Choosing moments to bound the energy of benzocyclobutadiene in the Hubbard model

The molecule is C₈H₆, with the SMILES C1=Cc2ccccc21. Its eight carbons, numbered in that order, have one π orbital each, and the nine bonds are 1–2–…–8, 1–8 and 3–8. The Hamiltonian is H = −t Σ hᵢⱼ + U Σ nᵢ↑nᵢ↓, where hᵢⱼ = Σσ (c†ᵢσ cⱼσ + h.c.) hops along a bond. Here t = 1 and U = 2, so energies are in units of t.

E₀ is the lowest energy of this finite lattice model with eight π electrons. Which of 10 families of constraints raise a lower bound on it most?

Bounds are rounded outwards (lower ones down, upper ones up), and in the table of candidates, shares between 1.5% and 2% are rounded down. Unless stated otherwise, gaps and percentages come from the printed numbers.

The Hückel levels are ±2.356, ±1.477, ±1.095 and ±0.262, so eight free electrons close a shell below a gap of 0.524, at a total of −10.38. With the interaction, the best determinant found, which breaks spin symmetry with |n↑ − n↓| up to 0.59, gives E₀ ≤ −6.51990, and a Lanczos vector of spin 0 over 4900 determinants gives E₀ ≤ −7.04798. Their difference, 0.52808, serves as the correlation energy.

A ground state makes the matrix ⟨A†B⟩ positive semidefinite for A, B in any list of operators, and has ⟨A†(Σnᵢ − 8)⟩ = 0, so the least ⟨H⟩ under these conditions is a lower bound. The first list has 1, cᵢσ, nᵢ, nᵢ↑nᵢ↓, cᵢ↑cᵢ↓, the spins Sᵢ and their adjoints. Averaging over spin rotations, particle–hole conjugation and the symmetry (1↔2, 3↔8, 4↔7, 5↔6) leaves 78 unknown moments, and the bound is −10.38118, which up to rounding is no better than dropping the interaction. No state has the optimal moments found. They make atom 3 empty, single and double with probabilities p₀ = 0.000, p₁ = 1.000 and p₂ = 0.000, for which Cauchy–Schwarz limits √(⟨h₂₃⟩² + ⟨h₃₄⟩² + ⟨h₃₈⟩²) to √(8p₁)(√p₀ + √p₂) = 0.00, yet they have √(0.430² + 1.457² + 1.099²) = 1.87.

At atom 3 the equations of motion are
  [c₃↑, H] = −c₂↑ − c₄↑ − c₈↑ + 2n₃↓c₃↑,
  [n₃↓c₃↑, H] = 2n₃↓c₃↑ − (n₃↓c₂↑ − S⁻₃c₂↓ + c†₂↓c₃↑c₃↓) − (n₃↓c₄↑ − S⁻₃c₄↓ + c†₄↓c₃↑c₃↓) − (n₃↓c₈↑ − S⁻₃c₈↓ + c†₈↓c₃↑c₃↓).
They suggest some of these 10 candidates, each taken together with adjoints, spin-rotated images and i ↔ j:
- Hubbard operators: nᵢ↓cᵢ↑ on the 8 atoms
- bond hops: c†ᵢσ cⱼσ′ on the 9 bonds
- bond pairs: cᵢσ cⱼσ′ on the 9 bonds
- spin-dressed electrons: Sᶻᵢcⱼ↑ + S⁻ᵢcⱼ↓ on the 9 bonds
- charge-dressed electrons: nᵢcⱼ↑ on the 9 bonds
- electron triples: cᵢ↑cᵢ↓cⱼ↑ on the 9 bonds
- spin twists: Sᵢ×Sⱼ on the 9 bonds
- distant spin dressings: Sᶻᵢcₖ↑ + S⁻ᵢcₖ↓ on the 10 pairs i, k two bonds apart
- three-site operators: the spin-½ parts of c†cc, one factor per atom, on the 12 connected triples
- three-site density matrices: ρ ⪰ 0 on the 12 connected triples

Each round tries every candidate left. The table gives the share of the remaining gap that it closes, and the best is kept. A row ends when its family is kept. We stop after six rounds. Figures for sets whose bounds aren't printed use unrounded values.

candidate | round 1 | round 2 | round 3 | round 4 | round 5 | round 6
Hubbard operators | 87%
bond hops | 68% | 0% | 8% | 7% | 8% | 1%
bond pairs | 44% | 0% | 0% | 7% | 8% | 1.8%
spin-dressed electrons | 0% | 59%
charge-dressed electrons | 53% | 12% | 8% | 31% | 30%
electron triples | 0% | 0% | 0% | 4% | 4% | <0.1%
spin twists | 0% | 0% | 7% | 0% | 0% | 0%
distant spin dressings | 0% | 45% | 38% | 43%
three-site operators | 0% | 15% | 47%
three-site density matrices | 65% | 13% | 19% | 14% | 12% | 3%

round | added | moments | largest block | seconds for the kept set | E₀ ≥ | gap/correlation energy
1 | Hubbard operators | 100 | 8 | 0.07 | −7.47283 | 80%
2 | spin-dressed electrons | 187 | 17 | 0.1 | −7.22427 | 33%
3 | three-site operators | 952 | 53 | 2.3 | −7.14090 | 18%
4 | distant spin dressings | 1305 | 63 | 4.3 | −7.10125 | 10%
5 | charge-dressed electrons | 1576 | 72 | 7.0 | −7.08501 | 7.0%
6 | three-site density matrices | 1678 | 72 | 8.4 | −7.08406 | 6.8%

The spin-dressed electrons work together with the Hubbard operators: they raise the bound by under 0.001 in round 1, but by 0.24856 in round 2. Once the Hubbard operators are in, the gain from bond hops falls from 2.280 to under 0.001. Leaving one family out of the final set multiplies its gap by 2.3 (Hubbard operators), 2.5 (spin-dressed electrons), 2.5 (three-site operators), 1.69 (distant spin dressings), 1.30 (charge-dressed electrons) and 1.03 (three-site density matrices).

Here are some uncertified moments of the optima found, beside the symmetry-averaged trial state's. Spin correlations are left out where the energy needn't fix them yet.

moment | round 1 | round 2 | round 6 | trial state
⟨n₁↑n₁↓⟩ | 0.110 | 0.131 | 0.137 | 0.141
⟨n₃↑n₃↓⟩ | 0.142 | 0.165 | 0.174 | 0.179
⟨n₄↑n₄↓⟩ | 0.147 | 0.162 | 0.172 | 0.176
⟨n₅↑n₅↓⟩ | 0.144 | 0.161 | 0.169 | 0.176
⟨h₁₂⟩ | 1.268 | 1.415 | 1.456 | 1.511
⟨h₁₈⟩ | 0.754 | 0.605 | 0.545 | 0.505
⟨h₃₄⟩ | 1.219 | 1.299 | 1.321 | 1.343
⟨h₃₈⟩ | 0.841 | 0.942 | 0.968 | 0.986
⟨h₄₅⟩ | 1.180 | 1.117 | 1.110 | 1.097
⟨h₅₆⟩ | 1.229 | 1.303 | 1.316 | 1.349
⟨S₁·S₂⟩ | – | −0.446 | −0.440 | −0.450
⟨S₁·S₈⟩ | – | −0.135 | −0.099 | −0.081
⟨S₃·S₄⟩ | – | −0.305 | −0.283 | −0.285
⟨S₃·S₈⟩ | – | −0.183 | −0.167 | −0.162
⟨S₄·S₅⟩ | – | −0.233 | −0.204 | −0.188
⟨S₅·S₆⟩ | – | −0.319 | −0.288 | −0.287

With the multipliers checked in interval arithmetic, the families kept give −7.08406 ≤ E₀ ≤ −7.04798. For other values of U, here is the bracket with the first list and Hubbard operators, and the share of it that one more family closes.

U | 1 | 4 | 8 | 16
E₀ ≤ | −8.550 | −4.920 | −2.868 | −1.515
E₀ ≥ | −8.707 | −5.721 | −3.749 | −2.125
bond hops | 0% | 0% | 0% | 0%
bond pairs | 0% | 0% | 0% | 0%
spin-dressed electrons | 56% | 57% | 56% | 58%
charge-dressed electrons | 13% | 15% | 17% | 16%
electron triples | 0% | 0% | 0% | 0%
spin twists | 0% | 0% | 0% | 0%
distant spin dressings | 51% | 36% | 26% | 14%
three-site operators | 16% | 15% | 12% | 6%
three-site density matrices | 6% | 22% | 35% | 46%